Closing an energy window from both sides: 7 electrons in 7 orbitals of the radical COCC[NH] with its O–C3 bond stretched to 2.85 Å

The radical C₃H₈NO (SMILES COCC[NH], with its heavy atoms numbered from the left), with its O–C3 bond stretched from 1.41 to 2.85 Å. Bond lengths in Å: C3–H9, C3–H10 1.10. We keep 7 electrons in 7 localized ROHF/6-31G orbitals of the doublet, and freeze the other 34. Filled in the mean field: 1 = σ(C3–H9), 2 = σ(C3–H10), 3 = σ(O–C3). Half filled: 4 = p(N). Empty: 5 = σ*(O–C3), 6 = σ*(C3–H9), 7 = σ*(C3–H10).

H = Σ h_pq E_pq + ½ Σ (pq|rs)(E_pq E_rs − δ_qr E_ps), where E_pq = a_p†a_q + b_p†b_q, and a and b annihilate up and down electrons. Our bounds are for this finite model, defined by these rounded integrals, with h_pq = h_qp, (pq|rs) = (qp|rs) = (rs|pq) and all others zero. Repulsion integrals under 12 were replaced by their mean field. All energies are in millihartree.
h11 = −2958, h22 = −2958, h33 = −2017, h44 = −1542, h55 = −2308, h66 = −2067, h77 = −2067, h12 = −163, h13 = −23, h14 = 2, h15 = 2, h16 = −255, h17 = −61, h23 = −23, h24 = −2, h25 = 2, h26 = −61, h27 = −255, h35 = 404, h36 = −28, h37 = −28, h46 = 5, h47 = −5, h56 = 27, h57 = 27, h67 = −20
(11|11) = 690, (11|22) = 412, (11|33) = 260, (11|44) = 192, (11|55) = 397, (11|66) = 635, (11|77) = 410, (22|22) = 690, (22|33) = 260, (22|44) = 192, (22|55) = 397, (22|66) = 410, (22|77) = 635, (33|33) = 487, (33|44) = 137, (33|55) = 407, (33|66) = 254, (33|77) = 254, (44|44) = 644, (44|55) = 177, (44|66) = 190, (44|77) = 190, (55|55) = 475, (55|66) = 387, (55|77) = 387, (66|66) = 634, (66|77) = 406, (77|77) = 634
(12|12) = 17, (15|15) = 30, (16|16) = 159, (17|17) = 20, (25|25) = 30, (26|26) = 20, (27|27) = 159, (35|35) = 178, (56|56) = 22, (57|57) = 22, (67|67) = 19
(11|12) = 19, (11|25) = 13, (11|26) = 31, (11|27) = 95, (11|35) = −128, (11|36) = 27, (11|57) = 25, (22|12) = 19, (22|15) = 13, (22|16) = 95, (22|17) = 31, (22|35) = −128, (22|37) = 27, (22|56) = 25, (33|13) = 13, (33|15) = −14, (33|16) = 40, (33|23) = 13, (33|25) = −14, (33|27) = 40, (33|35) = 111, (33|36) = −12, (33|37) = −12, (33|56) = −14, (33|57) = −14, (44|35) = −38, (55|16) = 92, (55|27) = 92, (55|35) = −37, (66|12) = 12, (66|16) = −17, (66|26) = 24, (66|27) = 97, (66|35) = −123, (66|36) = 25, (66|57) = 20, (77|12) = 12, (77|16) = 97, (77|17) = 24, (77|27) = −17, (77|35) = −123, (77|37) = 25, (77|56) = 20
(12|17) = 16, (12|26) = 16, (12|67) = 14, (13|15) = −17, (13|16) = 14, (13|56) = −12, (15|25) = 14, (15|56) = 22, (16|27) = 43, (16|35) = −41, (17|26) = 13, (17|67) = 17, (23|25) = −17, (23|27) = 14, (23|57) = −12, (25|57) = 22, (26|67) = 17, (27|35) = −41, (35|36) = −14, (35|37) = −14

We want a narrow window on the energy E of the lowest doublet. Is the lower bound or the trial state more at fault? The variational 2-RDM (two-electron reduced density matrix) lower bound, or bootstrap, is a semidefinite program. Its unknowns are the one- and two-body moments (expectation values), and it minimizes ⟨H⟩ under conditions that the true state meets. The moments that it finds, the minimizer, need not be those of any state. They can be taken real, and averaged over spin rotations. For an open shell, averaging over rotations makes the program smaller but the bound weaker. We start with the sum rules ⟨N⟩ = 7, ⟨E_pq N⟩ = 7⟨E_pq⟩ and ⟨S²⟩ = ¾, and with ⟨O†O⟩ ≥ 0 for every O that removes two electrons (the P condition), adds two (Q) or moves one (G). At each step we try further conditions, going on to larger ones, up to a limit, if none gains much. We shortlist them by their results, and from that list keep the cheapest that gains at least three quarters as much as the best. We then try some larger trial states, and take the smallest that would gain more than that condition did. As if full CI were out of reach, we allow at most 666 coefficients.

For orbital 1, say, α1 = a1†a1, β1 = b1†b1, α1′ = 1 − α1, n1 = E11, m1 = 2 − n1, q1 = n1 − 1, S1 is its spin, and z1, s1 and d1 project on zero, single and double occupation. A configuration lists the number of electrons in each orbital. The upper bound comes from a cheap configuration-interaction (CI) trial state, here CI in the configurations 2221000, 2201200, 0221020, 2021002, 1211110, 2111101, 1121011, 2021200 and 0221200, at −10897.909. Its main configurations, with their weights rounded down, are 2221000 89.4%, 2201200 8.7%, 0221020 0.67%, 2021002 0.67%, 1211110 0.12%, 2111101 0.12%. We start from the minimizer's likeliest configuration, and add others, now and later, in order of their gains in perturbation theory. Numbers are computed in floating point unless they are called proved. Proved bounds are rounded outwards. Unproved energies and gains can be off by 1 in their last digit, as we round them so that they add up. Working uses the printed numbers, an expectation value given without working uses the unrounded moments, and a 0 may be a small number rounded.

Step 1. P, Q and G give −10934.940, which leaves a gap of 37.031. We show a few of the moments, rounded, in units of 10⁻⁴. We mostly pick ones that differ a lot from the trial state's, or that a test below depends on.
moment | meaning | trial state | minimizer
m3 | holes in σ(O–C3) | 1775 | 3913
n5 | electrons in σ*(O–C3) | 1792 | 3831
z2 | σ(C3–H10) empty | 72 | 114
m3n5 | holes in σ(O–C3) times electrons in σ*(O–C3) | 3524 | 7112
m3q4 | holes in σ(O–C3) times excess electrons in p(N) | 0 | 195
E53 | an electron from σ(O–C3) to σ*(O–C3) | 0 | −1399
E53² | a pair from σ(O–C3) to σ*(O–C3) | −5595 | −7018
Against the trial state, the minimizer changes the terms of H that move no electrons by +75.00. Among the others, it saves most on moving an electron from σ(O–C3) to σ*(O–C3) (−37.48), then a pair from σ(O–C3) to σ*(O–C3) (−25.33).

Erdahl's T1 condition is ⟨O†O + OO†⟩ ≥ 0 for any sum O of products of three annihilators. The three-body terms cancel. T2 is like T1, but for products of a creator followed by two annihilators. The negative eigenvalues of the whole T1 matrix, over spin orbitals, add up to −3434 in those units, with most weight on products of the orbitals 345 (20%), 156 (8%), 257 (8%) and 146 (6%). Those of T2 add up to −13825, led by 5†45 (6%), 4†35 (5%), 3†34 (5%) and 3†16 (3%).

To find the numbered tests, we scan thousands of simple inequalities at the minimizer, and pick a few that it breaks, favouring short ones with a large estimated gain.

(1) An orbital that is empty or doubly occupied acts as a spin ½ (Anderson's pseudospin), which adding a pair flips. W = ¼[(n3 − 1)(n4 − 1) − (E34² + E43²)] is a product of the pseudospins of σ(O–C3) and p(N). It is ¼ or −¾ if neither is singly occupied, and otherwise 0. So W ≥ −¾(1 − s4).
⟨¾(1 − s4) + W⟩ = ⟨¾ + ¼ q4 − ¾ s4 − ¼ m3q4 − ½ E43²⟩ = 7500 + ¼(7) − ¾(9992) − ¼(195) − ½(0) = −41, which is impossible. The trial state gives 0.

(2) An odd number of electrons in σ(O–C3) leaves a net spin. With Y = m3 − 2 q4 − 1 and T = 2 S2 + S3, Y + 2Tz is odd, so its square is at least 1, and averaging over rotations gives 3Y² + 4T² ≥ 3.
⟨Y²⟩ = ⟨5 − m3 + 4 q4 + 2 z3 − 4 s4 − 4 m3q4⟩ = 50000 − 3913 + 4(7) + 2(1696) − 4(9992) − 4(195) = 8759
⟨T²⟩ = ⟨3 s2 + ¾ s3 + 4 S2·S3⟩ = 3(46) + ¾(521) + 4(−15) ≈ 469
⟨3Y² + 4T² − 3⟩ = 3(8759) + 4(469) − 30000 = −1847, which is impossible. The trial state gives 204.

Braces limit O to some orbitals. Three sets in braces give the orbitals for each of O's three factors. Doublet or quartet limits O to that spin. We can ask that a few orbitals have a positive reduced density matrix, with only the electron numbers and spins that the other orbitals can complete. Its higher moments are new unknowns, shared with any other condition on those orbitals.
A condition's cost is its number of Lagrange multipliers: one for an equation or inequality, and r(r + 1)/2 for each spin block with r rows, which makes 3724 for P, Q and G. Its least eigenvalue is that of its matrix at the current minimizer, in the moments' units, with a row for each distinct product of operators. Its gain is the rise in the bound when we add it and solve again. A density matrix has a row for each allowed state. Higher moments are chosen to make the least eigenvalue as large as possible, even where kept conditions share them.
To search for good orbitals for a type of condition, we estimate the gains of many choices, solve with up to three of the most promising, and list the best. Other candidates may just take the orbitals of a numbered test. In all we solve with 14 conditions, and list 8.
condition | cost | least eigenvalue | gain
(1) alone | 1 | – | 0.328
(2) alone | 1 | – | 0.237
density matrix of {3,4} | 15 | −23 | 0.361
(2) for every choice of orbitals | 210 | – | 0.253
T1 on {1,3,5,6} | 220 | −54 | 1.251
doublet T2 on {2,3,5}†{1,6}{5,6} | 231 | −39 | 0.426
density matrices of {1,2,7}, {3,4,5} and {4,5,7} | 315 | −34 | 0.740
T2 on {1,2,3,5,6}†{1,6}{5,6} | 750 | −41 | 0.917
We keep T1 on {1,3,5,6}, and the gap falls to 35.780.

We can also lower the upper bound. The trial state has 21 coefficients, one for each spin-adapted configuration, and we try some with more.
trial state | coefficients | fall in energy
the same CI with 2211100, 2201110 and 2201101 added | 27 | 17.108
the same CI with 2211100, 2201110, 2201101, 0201220, 2001202, 1201210, 2101201 and 1101211 added | 38 | 24.043
CI with at most one singly occupied orbital | 140 | −1.113
multireference CISD (up to two electrons moved from 2221000 or 2201200) | 274 | 27.107
We move to the same CI with 2211100, 2201110 and 2201101 added, at −10915.017, and the gap falls to 18.672.

Step 2.
moment | meaning | trial state | minimizer
m3 | holes in σ(O–C3) | 3047 | 3890
n5 | electrons in σ*(O–C3) | 3004 | 3812
m2n5 | holes in σ(C3–H10) times electrons in σ*(O–C3) | 26 | 317
m3q4 | holes in σ(O–C3) times excess electrons in p(N) | 0 | 110
E53 | an electron from σ(O–C3) to σ*(O–C3) | −1379 | −1407

The negative eigenvalues of T1 add up to −2620, led by 345 (14%), 257 (10%), 146 (7%) and 247 (6%). Those of T2 add up to −11126, led by 3†27 (4%), 5†45 (4%), 4†35 (4%) and 3†34 (3%).

(3) W = ¼[(n3 − 1)(n4 − 1) + (E34² + E43²)] is a product of the pseudospins of σ(O–C3) and p(N). It is ¼ or −¾ if neither is singly occupied, and otherwise 0. So W ≥ −¾(1 − s4).
⟨¾(1 − s4) + W⟩ = ⟨¾ + ¼ q4 − ¾ s4 − ¼ m3q4 + ½ E43²⟩ = 7500 + ¼(3) − ¾(9995) − ¼(110) + ½(0) = −23, which is impossible. The trial state gives 0.

(4) An odd number of electrons in σ(C3–H10), σ*(O–C3) and σ*(C3–H10) leaves a net spin. With Y = m2 − n5 − n7 + 1 and T = S2 + S5 + S7, Y + 2Tz is odd, so 3Y² + 4T² ≥ 3.
⟨Y²⟩ = ⟨1 + 3 m2 − n5 − n7 + 2 z2 + 2 d5 + 2 d7 − 2 m2n5 − 2 m2n7 + 2 n5n7⟩ = 10000 + 3(281) − 3812 − 317 + 2(114) + 2(1613) + 2(115) − 2(317) − 2(492) + 2(238) = 9256
⟨T²⟩ = ⟨¾ s2 + ¾ s5 + ¾ s7 + 2 S2·S5 + 2 S2·S7 + 2 S5·S7⟩ = ¾(52) + ¾(586) + ¾(88) + 2(3) + 2(−24) + 2(−42) = 418.5
⟨3Y² + 4T² − 3⟩ = 3(9256) + 4(418.5) − 30000 = −558, which is impossible. The trial state gives 21.6.

We solve with 12 conditions, and list 8.
condition | cost | least eigenvalue | gain
(4) alone | 1 | – | 0.128
(3) alone | 1 | – | 0.116
T2 on {4,5} | 39 | −49 | 0.157
(3) for every choice of orbitals | 42 | – | 0.116
T1 on {2,3,5,7} | 220 | −56 | 1.136
doublet T2 on {3,5,7}†{2,5}{3,7} | 300 | −45 | 0.412
T2 on {1,2,3,5,6}†{1,6}{5,6} | 750 | −20 | 0.220
T2 on {3,5,7}†{2,5}{2,3,5,7} | 786 | −59 | 0.753
We keep T1 on {2,3,5,7}, and the gap falls to 17.536.

trial state | coefficients | fall in energy
the same CI with 0201220 and 2001202 added | 29 | 5.026
the same CI with 0201220, 2001202, 1201210, 2101201, 1101211, 2211010, 2211001, 0211120 and 2011102 added | 46 | 9.554
multireference CISD (up to two electrons moved from 2221000 or 2201200) | 274 | 9.999
CISDT (up to three electrons moved from 2221000) | 465 | 5.552
We move to the same CI with 0201220 and 2001202 added, at −10920.043, and the gap falls to 12.510.

Step 3. The unit is now 10⁻⁵.
moment | meaning | trial state | minimizer
z2 | σ(C3–H10) empty | 786 | 1041
S3·S4 | spin correlation of σ(O–C3) and p(N) | 0 | −1187
S4·S5 | spin correlation of p(N) and σ*(O–C3) | 0 | 1349
E21 | an electron from σ(C3–H9) to σ(C3–H10) | 0 | 578
E53 | an electron from σ(O–C3) to σ*(O–C3) | −13575 | −14155
Against the trial state, the minimizer changes the terms of H that move no electrons by +28.26. Among the others, it saves most on moving an electron from σ(O–C3) to σ*(O–C3) (−8.85), then a pair from σ(C3–H9) to σ*(C3–H9) (−3.69), then a pair from σ(C3–H10) to σ*(C3–H10) (−3.69).

The negative eigenvalues of T1 add up to −23199, led by 345 (14%), 146 (6%), 247 (6%) and 135 (4%). Those of T2 add up to −99186, led by 5†45 (4%), 4†35 (4%), 3†34 (3%) and 3†16 (2%).

(5) This tests the amplitude for moving an electron from σ(C3–H9) to σ(C3–H10) with the T2 operators u = b2†a1a2, v = b1†a1a2 and w = b7†a1a7, writing (u,v) for ⟨u†v + vu†⟩.
(u,u) = ⟨α1α2β2′ + α1′α2′β2⟩ = ⟨½ m2 − z2 + ⅔ S1·S2⟩ = ½(2619) − 1041 + ⅔(−175) ≈ 152
(v,v) = ⟨α1β1′α2 + α1′β1α2′⟩ = ⟨½ m1 − z1 + ⅔ S1·S2⟩ = ½(2619) − 1041 + ⅔(−175) ≈ 152
(w,w) = ⟨α1α7β7′ + α1′α7′β7⟩ = ⟨½ n7 − d7 + ⅔ S1·S7⟩ = ½(2965) − 1003 + ⅔(146) ≈ 577
(u,v) = ⟨−b2†b1 + b2†b1α1′ + b2†b1α2′⟩ = ⟨−½ E21 + ½ m2E21 + ½ E21m1⟩ = −½(578) + ½(97) + ½(97) = −192
(u,w) = ⟨−a2†b7†b2a7⟩ = ⟨⅔ S2·S7⟩ = ⅔(−265) ≈ −177
(v,w) = ⟨−a2†b7†b1a7⟩ = ⟨−⅙ E21n7 − ⅓ E71E27⟩ = −⅙(290) − ⅓(−209) ≈ 21.3
For O = 4u + 3v + w, (O,O) = 16(152) + 9(152) + 577 + 24(−192) + 8(−177) + 6(21.3) ≈ −1519, which is impossible. The trial state gives 1804.

We solve with 12 conditions, and list 6.
condition | cost | least eigenvalue | gain
(5) for every choice of orbitals | 210 | – | 0.082
T1 on {1,2,3,5} | 220 | −296 | 0.509
T2 on {1,2,6}†{1,2}{6,7} | 378 | −261 | 0.440
T2 on {3,5,7}†{2,5}{2,3,5,7} | 786 | −71 | 0.069
T1 on {5,6,7}{1,2,3,6}{1,2,3,6} | 1110 | −344 | 1.827
doublet T2 on {1,2,5}†{1,2,6}{5,6,7} | 1326 | −315 | 0.608
We keep T1 on {5,6,7}{1,2,3,6}{1,2,3,6}, and the gap falls to 10.683.

trial state | coefficients | fall in energy
the same CI with 1201210 and 2101201 added | 33 | 1.504
the same CI with 1201210, 2101201, 0211120 and 2011102 added | 37 | 2.846
the same CI with 1201210, 2101201, 0211120, 2011102, 2211010, 2211001, 1101211 and 0021022 added | 47 | 4.741
multireference CISD (up to two electrons moved from 2221000, 2201200 or 2211100) | 352 | 6.564
We move to the same CI with 1201210, 2101201, 0211120 and 2011102 added, at −10922.889, and the gap falls to 7.837.

Step 4. The unit is now 10⁻⁴.
moment | meaning | trial state | minimizer
q4 | excess electrons in p(N) | 0 | −1
q4n5 | excess electrons in p(N) times electrons in σ*(O–C3) | 0 | 26
S3·S4 | spin correlation of σ(O–C3) and p(N) | 0 | 103
S4·S7 | spin correlation of p(N) and σ*(C3–H10) | 0 | −57
E53 | an electron from σ(O–C3) to σ*(O–C3) | −1378 | −1411

The negative eigenvalues of T1 add up to −1823, led by 345 (19%), 146 (10%), 247 (9%) and 257 (6%). Those of T2 add up to −7347, led by 3†34 (7%), 4†35 (5%), 4†16 (3%) and 6†46 (3%).

(6) This tests a diagonal element of T2 on p(N) and σ*(O–C3), with u = b5†a4b4.
(u,u) = ⟨α4β4β5′ + α4′β4′β5⟩ = ⟨½ + ½ q4 − ½ s4 − ½ q4n5⟩ = 5000 + ½(−1) − ½(9995) − ½(26) = −11, which is impossible. The trial state gives 0.

We solve with 19 conditions, and list 9. From a long list like this one we also drop some at random, but never the best of all.
condition | cost | least eigenvalue | gain
(6) alone | 1 | – | 0.090
(6) for every choice of orbitals | 42 | – | 0.090
T1 on {1,2,3,5} | 220 | −13 | 0.168
density matrices of {1,2,6}, {1,2,7} and {4,5,6} | 315 | −2.3 | 0.236
doublet T2 on {1,2,5}†{1,2,6}{5,6,7} | 1326 | −7.7 | 0.076
T1 on {2,3,5}{1,2,3,7}{2,5,6,7} | 1675 | −22 | 0.760
T1 on {1,2,3,7}{1,2,3,5,7}{2,3,5,6,7} | 2290 | −24 | 1.225
T1 on {1,2,3,5,6,7} | 2695 | −25 | 1.566
T2 on {1,2,3,7}†{6,7}{1,2,3,5,7} | 3592 | −11 | 0.353
We keep T1 on {1,2,3,7}{1,2,3,5,7}{2,3,5,6,7}, and the gap falls to 6.612.

trial state | coefficients | fall in energy
the same CI with 2211010 and 2211001 added | 41 | 1.272
the same CI with 2211010, 2211001, 1101211, 1221010 and 2121001 added | 50 | 2.204
multireference CISD (up to two electrons moved from 2221000, 2201200 or 2211100) | 352 | 3.718
CI with at most three singly occupied orbitals | 560 | −2.431
We move to the same CI with 2211010 and 2211001 added, at −10924.161, and the gap falls to 5.340.

We stop here, at our limit of four steps.

T2′ extends T2 by letting each of its two squares add its own single annihilators, on any of the same orbitals, to O.
These four additions cost 3840. Leaving out each addition in turn would lose 0.019, 0.000, 0.061 and 1.225. So T1 on {2,3,5,7} could now be dropped. For comparison, with the last trial state, P, Q and G would leave 4.826 with all of T1 at a cost of 6958, or 3.392 with all of T2′ at a cost of 74781.

For the member of the multiplet with Sz = S, which S₊ annihilates, instead of the average over rotations, P, Q and G alone would cost 10675 and leave an energy gap of 10.299.

For the conditions that we kept, the Lagrange multipliers write H as a constant plus terms with nonnegative expectation values (a sum-of-squares certificate, too long to print). Rounding them and the trial state, checking in exact arithmetic and rounding the result outwards proves −10929.501 ≤ E ≤ −10924.160.
Evaluating the certificate in the trial state shows where the remaining gap is, rounded so as to add up: 0.449 in P, 0.390 in Q, 2.397 in G, 0.089 in T1 on {1,3,5,6}, 0.318 in T1 on {5,6,7}{1,2,3,6}{1,2,3,6} and 1.697 in T1 on {1,2,3,7}{1,2,3,5,7}{2,3,5,6,7}. The other condition has under 0.001. Full CI, which is affordable here, gives −10927.415, so 3.254 of the gap is the trial state's own error.